The transverse-field Ising model on a 10-site fragment of the simple cubic lattice, at Γ = 2

With Pauli matrices on 10 sites, H = C − Γ Σ Xᵢ and C = Σ J ZᵢZⱼ over 12 bonds:
J = 2 on 1–2, 1–4, 2–6, 4–6
J = 1 on 2–3, 3–8, 4–9, 5–6, 6–7, 6–8, 6–10, 9–10
Bound the lowest energy E₀.

Bounds are rounded outwards (lower ones down, upper ones up), and the values g(b) are rounded down before they are summed. Errors come from the printed bounds.

C is least, −16, in 2 configurations, such as {1,3,6,9} down. So −16 − 10×2 = −36 ≤ E₀ ≤ −20, the energy with every X = 1. Give each site half of its bonds' energy, of size at most ½Σ|J|. Xᵢ anticommutes with that, so E₀ ≥ −2×√(2² + 0.5²) − 4×√(2² + 1²) − √(2² + 2²) − 2×√(2² + 2.5²) − √(2² + 4²) ≥ −26.772.

No off-diagonal element is positive, so E₀ ≥ min Hψ/ψ over configurations, for any ψ > 0 (Barta). Take ψ = r^(C/2) with r = 0.814. If flipping site i raises C by 2bᵢ, then Hψ/ψ = Σ g(bᵢ) with g(b) = −b/2 − 2×0.814ᵇ, which is at least −4.386 at b = 8, −3.582 at 6, −3.215 at 5, −2.879 at 4, −2.579 at 3, −2.326 at 2, −2.128 at 1, −2 at 0, −1.958 at −1, −2.019 at −2, −2.209 at −3, −2.556 at −4, −3.097 at −5, −3.876 at −6, −6.377 at −8. The worst configuration at each value of C:
C | configurations | down spins of the worst | Hψ/ψ
−16 | 2 | {1,3,6,9} | g(8) + 2g(5) + g(4) + 4g(2) + 2g(1) ≥ −27.255
−14 | 4 | {1,3,5,6,9} | g(6) + 2g(5) + g(4) + 4g(2) + g(1) + g(−1) ≥ −26.281
−12 | 14 | {1,3,6} | g(8) + g(5) + g(4) + g(3) + 2g(2) + 2g(1) + g(0) + g(−2) ≥ −25.986
−10 | 24 | {1,3,5,6} | g(6) + g(5) + g(4) + g(3) + 2g(2) + g(1) + g(0) + g(−1) + g(−2) ≥ −25.012
−8 | 32 | {3,6,9} | g(8) + 4g(2) + 4g(1) + g(−4) ≥ −24.758
−6 | 64 | {1,2,3,6,9} | g(5) + g(4) + 3g(2) + 2g(1) + 2g(0) + g(−5) ≥ −24.425
−4 | 98 | {3,6} | g(8) + 2g(2) + 3g(1) + g(0) + g(−1) + g(−2) + g(−4) ≥ −23.955
−2 | 164 | {1,3,5,9} | g(4) + 2g(2) + 3g(1) + 2g(0) + g(−1) + g(−6) ≥ −23.749
0 | 220 | {1,3,9} | g(4) + 2g(2) + 2g(1) + 2g(0) + 2g(−1) + g(−8) ≥ −26.08
2 | 164 | {1,3,5} | g(4) + g(2) + 2g(1) + g(0) + 2g(−1) + 2g(−2) + g(−6) ≥ −23.291
4 | 98 | {1,3} | g(4) + g(2) + g(1) + g(0) + 3g(−1) + 2g(−2) + g(−8) ≥ −25.622
6 | 64 | {3,5,9} | 2g(2) + g(1) + 2g(0) + g(−1) + 2g(−3) + g(−4) + g(−6) ≥ −23.588
8 | 32 | {3,9} | 2g(2) + 2g(0) + 2g(−1) + 2g(−3) + g(−4) + g(−8) ≥ −25.919
10 | 24 | {3,5} | g(2) + g(1) + g(0) + g(−1) + 2g(−2) + g(−3) + g(−4) + g(−5) + g(−6) ≥ −24.188
12 | 14 | {3} | g(2) + g(0) + 2g(−1) + 2g(−2) + g(−3) + g(−4) + g(−5) + g(−8) ≥ −26.519
14 | 4 | {5} | g(1) + g(−1) + 4g(−2) + g(−4) + 2g(−5) + g(−6) ≥ −24.788
16 | 2 | {} | 2g(−1) + 4g(−2) + g(−4) + 2g(−5) + g(−8) ≥ −27.119
So Barta's bound is E₀ ≥ −27.255.

The eigenvector certifies −24.05278 ≤ E₀ ≤ −24.05277. It has mean X ≈ 0.73, and weight ≈ 0.15 on the 2 minima of C. Optimized Barta and Rayleigh bounds, with sizes counted after symmetry, and errors from that upper end relative to the 4.05277 that it gains below −20:
  log ψ ∝ C (1 parameter): −27.233 (78%) and −23.730 (8.0%)
  a weight per bond (6 parameters): −26.473 (60%) and −23.751 (7.4%)
  + ZᵢZⱼ at distance 2 (16 parameters): −24.847 (20%) and −23.992 (1.5%)
  + all ZᵢZⱼ (22 parameters): −24.627 (14%) and −24.014 (0.96%)
  + any function of each bᵢ (29 parameters, 0.1 s): −24.311 (6.4%) and −24.036 (0.41%)
Minimizing ⟨H⟩ subject only to ⟨O†O⟩ ≥ 0 needs no enumeration. It gives −24.469 (10%; 72 moments) with O spanned by 1 and single Paulis, −24.469 (10%; 129 moments) with bond ZZ too and −24.098 (1.1%; 620 moments, 0.3 s) with all bond strings.

The two simple lower bounds at other fields, each retuned:
Γ | anticommutation ≥ | r | Barta ≥ | E₀ ≤
0.25 | −16.29 | 0.6 | −16.74 | −16.14
1 | −19.64 | 0.728 | −20.35 | −18.22
3 | −35.15 | 0.8603 | −35.42 | −32.35
10 | −101.81 | 0.9518 | −101.84 | −100.60